Lower bounds from spin-reflection positivity for a C₁₂H₁₂ non-Kekulé diradical with one hexagon in the Hubbard model

The molecule is C₁₂H₁₂, with the SMILES [CH2]c1ccc(C=CC=C)c([CH2])c1. Its 12 carbons, numbered in that order, have one π orbital each, and the 12 bonds are 1–2–…–9, 10–11, 2–12, 5–10 and 10–12. The Hamiltonian is H = −t Σ hᵢⱼ + U Σ nᵢ↑nᵢ↓, where hᵢⱼ = Σσ (c†ᵢσ cⱼσ + h.c.) hops along a bond. Here t = 1 and U = 3, so energies are in units of t.

E(M) is the lowest energy of this finite lattice model with 12 π electrons and Sᶻ = M, that is, with total spin at least M. We certify these energies and the spin gap.

Bounds are rounded outwards (lower ones down, upper ones up), unless marked ≈. Differences and percentages come from the printed numbers.

Atoms 1, 3, 5, 7, 9, 11 and 12 form one sublattice, against five in the other, and we start from half the difference, M = 1. Exchange particles and holes for the down spins, with a sign on one sublattice. A state becomes a 792×792 matrix W, indexed by the occupations a of seven up electrons and b of seven down holes. H acts as L(W) = TW + WT + D∘W, where T is the spinless hopping, ∘ multiplies entries, and D(a, b) = 21 − 3a·b. The cross term is minus a Gram matrix.

Replacing a Hermitian W by |W| can't raise that term and changes no other, so some lowest state has W₀ ⪰ 0 (Lieb). If W ≻ 0 and L(W) ⪰ eW, then E(1) tr(W₀W) = tr(W₀L(W)) ≥ e tr(W₀W). This matrix form of Barta's bound needs only 792×792 factorizations for 627,264 amplitudes. The Hückel levels are ±2.276, ±1.732, ±1.414, ±1.186, ±0.642 and 0 (twice). W = 1 has L(W) = 2T, so the lowest seven give e ≈ 2×(−7.250) = −14.500. The best determinant found gives −7.00759 and a converged Lanczos vector −8.03786. Errors below are measured from the latter, as shares of the correlation energy between the two, 1.03027.

The matrix exp(−βT) is a projected spin-density-wave state, and multiplying its entries by exp(−gD), a Gutzwiller factor, keeps it positive. With tr W² = 1 and δ = 10⁻⁷ added to the diagonal, the largest e and the Rayleigh quotient bracket E(1) (a dash is below −100):

β | g = 0 | g = 0.05 | g = 0.1 | g = 0.2 | g = 0.3
0.3 | [−10.2, −5.4] | [−10.6, −4.9] | [−11.0, −4.4] | [−11.7, −3.5] | [−12.3, −2.7]
0.5 | [−12.0, −6.7] | [−9.2, −6.5] | [−9.7, −6.1] | [−10.5, −5.2] | [−11.2, −4.2]
0.7 | [−42, −7.07] | [−13.9, −7.15] | [−8.87, −7.0] | [−9.7, −6.3] | [−10.5, −5.3]
1.5 | [–, −6.6] | [−52, −7.25] | [−21, −7.64] | [−9.6, −7.72] | [−9.7, −7.07]
3 | [–, −6.1] | [−66, −6.9] | [−33, −7.46] | [−20, −7.82] | [−15.3, −7.40]
10 | [–, −6.0] | [–, −6.8] | [–, −7.35] | [−94, −7.75] | [−73, −7.37]

The best lower bound here, at β = 0.7 and g = 0.1, errs by 81%, and the best upper bound, at β = 3 and g = 0.2, by 21%. The latter state's own lower bound is worse than that of W = 1. Lanczos vectors grown from W = 1 needn't be positive, so δ is tuned for their lower bounds.

steps | least eigenvalue of W | δ | E(1) ≥ | error | E(1) ≤ | error
4 | −0.03 | 0.1 | −10.82 | 270% | −6.468 | 152%
8 | −0.01 | 0.1 | −9.50 | 142% | −7.728 | 30%
12 | −0.01 | 0.1 | −11.33 | 320% | −7.977 | 5.9%
16 | −0.003 | 0.03 | −11.47 | 333% | −8.0304 | 0.72%
24 | −2×10⁻⁴ | 0.003 | −10.12 | 202% | −8.03767 | 0.018%
32 | −9×10⁻⁶ | 10⁻⁴ | −8.48 | 43% | −8.03785 | 0.00097%

After 99 Lanczos steps, W's eigenvalues begin 0.823, 0.280, 0.200, 0.185 and 0.158, and two of the 792 are below 10⁻⁷. With δ = 10⁻⁹ it proves −8.03788 ≤ E(1) ≤ −8.03786, in 9.1 s. Other sectors go the same way.

M | size of W | free electrons | E(M) ≥ | E(M) ≤ | E(M) − E(M − 1)
0 | 924 | −14.500 | −8.0379 | −8.0378 | –
1 | 792 | −14.500 | −8.0379 | −8.0378 | [−0.0001, 0.0001]
2 | 495 | −13.216 | −7.3086 | −7.3085 | [0.7292, 0.7294]
3 | 220 | −10.844 | −6.0169 | −6.0168 | [1.2916, 1.2918]
4 | 66 | −8.016 | −4.3700 | −4.3699 | [1.6468, 1.6470]
5 | 12 | −4.552 | −2.4553 | −2.4552 | [1.9146, 1.9148]
6 | 1 | 0.000 | 0.0000 | 0.0000 | [2.4552, 2.4553]

So E(1) belongs to a triplet, no state lies more than 0.0001 below it, and the lowest state of higher spin is 0.7292 to 0.7294 above it, against 1.284 for free electrons.